Two-mode Rabi model with a Kerr term and a cross-Kerr term: second level of a sector

A doublet (σz = ±1, σ₊ = σ₋† = |↑⟩⟨↓|) couples to untruncated oscillators a and b. In units of a's quantum,
H = a†a + 0.75b†b + 1.5σz + 0.25a†²a² + 0.25a†a b†b + 0.2(ab + a†b†)(σ₊ + σ₋).
Enclose the second-lowest eigenvalue E among the states that H connects to |0,1,↓⟩ (no quanta in a, one in b).

Bounds are rounded outwards (lower ones down, upper ones up). Gaps and percentage errors come from the printed numbers.

abσ₊ annihilates |0,1,↓⟩, and a†b†σ₊ and a†b†σ₋ alternately generate |0,1,↓⟩, |1,2,↑⟩, |2,3,↓⟩, |3,4,↑⟩, |4,5,↓⟩, …. In this chain d(n) = ⟨n|H|n⟩ and β(n) = ⟨n−1|H|n⟩², counting sites from 0.
|2j,2j+1,↓⟩: d(2j) = 2j + 0.75(2j+1) − 1.5 + 0.25(2j)(2j−1) + 0.25(2j)(2j+1) = 2j² + 3.5j − 0.75, β(2j) = 0.04(2j+1)(2j).
|2j+1,2j+2,↑⟩: d(2j+1) = (2j+1) + 0.75(2j+2) + 1.5 + 0.25(2j+1)(2j) + 0.25(2j+1)(2j+2) = 2j² + 5.5j + 4.5, β(2j+1) = 0.04(2j+2)(2j+1).
Thus d = −0.75, 4.5, 4.75, 12, 14.25, 23.5, 27.75, 39, … and β = 0, 0.08, 0.24, 0.48, 0.8, 1.2, 1.68, 2.24, ….

For any weight q > 0, a link can lower the energy by at most qψ(n)² + (β/q)ψ(n−1)², by a completed square. So H ≥ diag R, with R(n) = d(n) − q(n) − β(n+1)/q(n+1) and q(0) = 0. For the tail, q(2j) = 0.16(2j+1) and q(2j+1) = 1.6(2j+2) give, for n ≥ 1,
R(2j) = 2j² + 3.5j − 0.75 − 0.16(2j+1) − 0.025(2j+1) = 2j² + 3.13j − 0.935,
R(2j+1) = 2j² + 5.5j + 4.5 − 1.6(2j+2) − 0.25(2j+2) = 2j² + 1.8j + 0.8.
Beyond site 4, R(n) ≥ R(5) = 12.4 ≥ x = 4.104, so there the pivots of H − x, eliminated inwards by p(n) = d(n) − x − β(n+1)/p(n+1), are at least q(n). From q(5) = 9.6, rounding down:
p(4): 10.146 − 1.2/9.6 → 10.021
p(3): 7.896 − 0.8/10.021 → 7.816
p(2): 0.646 − 0.48/7.816 → 0.584
p(1): 0.396 − 0.24/0.584 → −0.015
p(0): −4.854 + 0.08/0.015 → 0.479
With one negative pivot, Sylvester's law of inertia allows at most one level below x, so E ≥ 4.104.

Cutting the chain after site 4 can only raise each level (Ritz). At x = 4.106, rounding up:
p(4): 10.144 → 10.144
p(3): 7.894 − 0.8/10.144 → 7.816
p(2): 0.644 − 0.48/7.816 → 0.583
p(1): 0.394 − 0.24/0.583 → −0.017
p(0): −4.856 + 0.08/0.017 → −0.15
Two are negative, so E < 4.106.

Likewise, with more digits and enough sites to converge, for levels 1 to 3:
level | uncoupled | lower | upper
1 | −0.75 | −0.7654 | −0.7653
2 | 4.5 | 4.1051 | 4.1052
3 | 4.75 | 5.0935 | 5.0936
Levels 2 and 3 stay at least 0.988 apart.

Levels 1 to 3 have the mean spacing D ≈ 2.93. Each row is a separate certificate, whose pivots keep more digits than the worked ones.
last site kept | lower (pivots) | upper (chain cut there) | gap/D | time
1 | 4.01 | 4.52 | 0.17 | 3 ms
2 | 4.099 | 4.130 | 0.011 | 4 ms
3 | 4.1017 | 4.1054 | 0.0013 | 5 ms
4 | 4.1051306 | 4.1051338 | 1.1e-6 | 4 ms
5 | 4.10513208 | 4.10513222 | 4.8e-8 | 4 ms
6 | 4.1051322107 | 4.1051322109 | 6.8e-11 | 5 ms

The uncertified eigenvector's largest weights are 58% on |1,2,↑⟩ and 41% on |2,3,↓⟩, with ⟨a†a⟩ ≈ 1.42, ⟨b†b⟩ ≈ 2.42 and ⟨σz⟩ ≈ 0.173. Second-order perturbation theory about site 1 gives 4.5 + 0.08/5.25 − 0.24/0.25 ≈ 3.555, which is too low by 19% of D.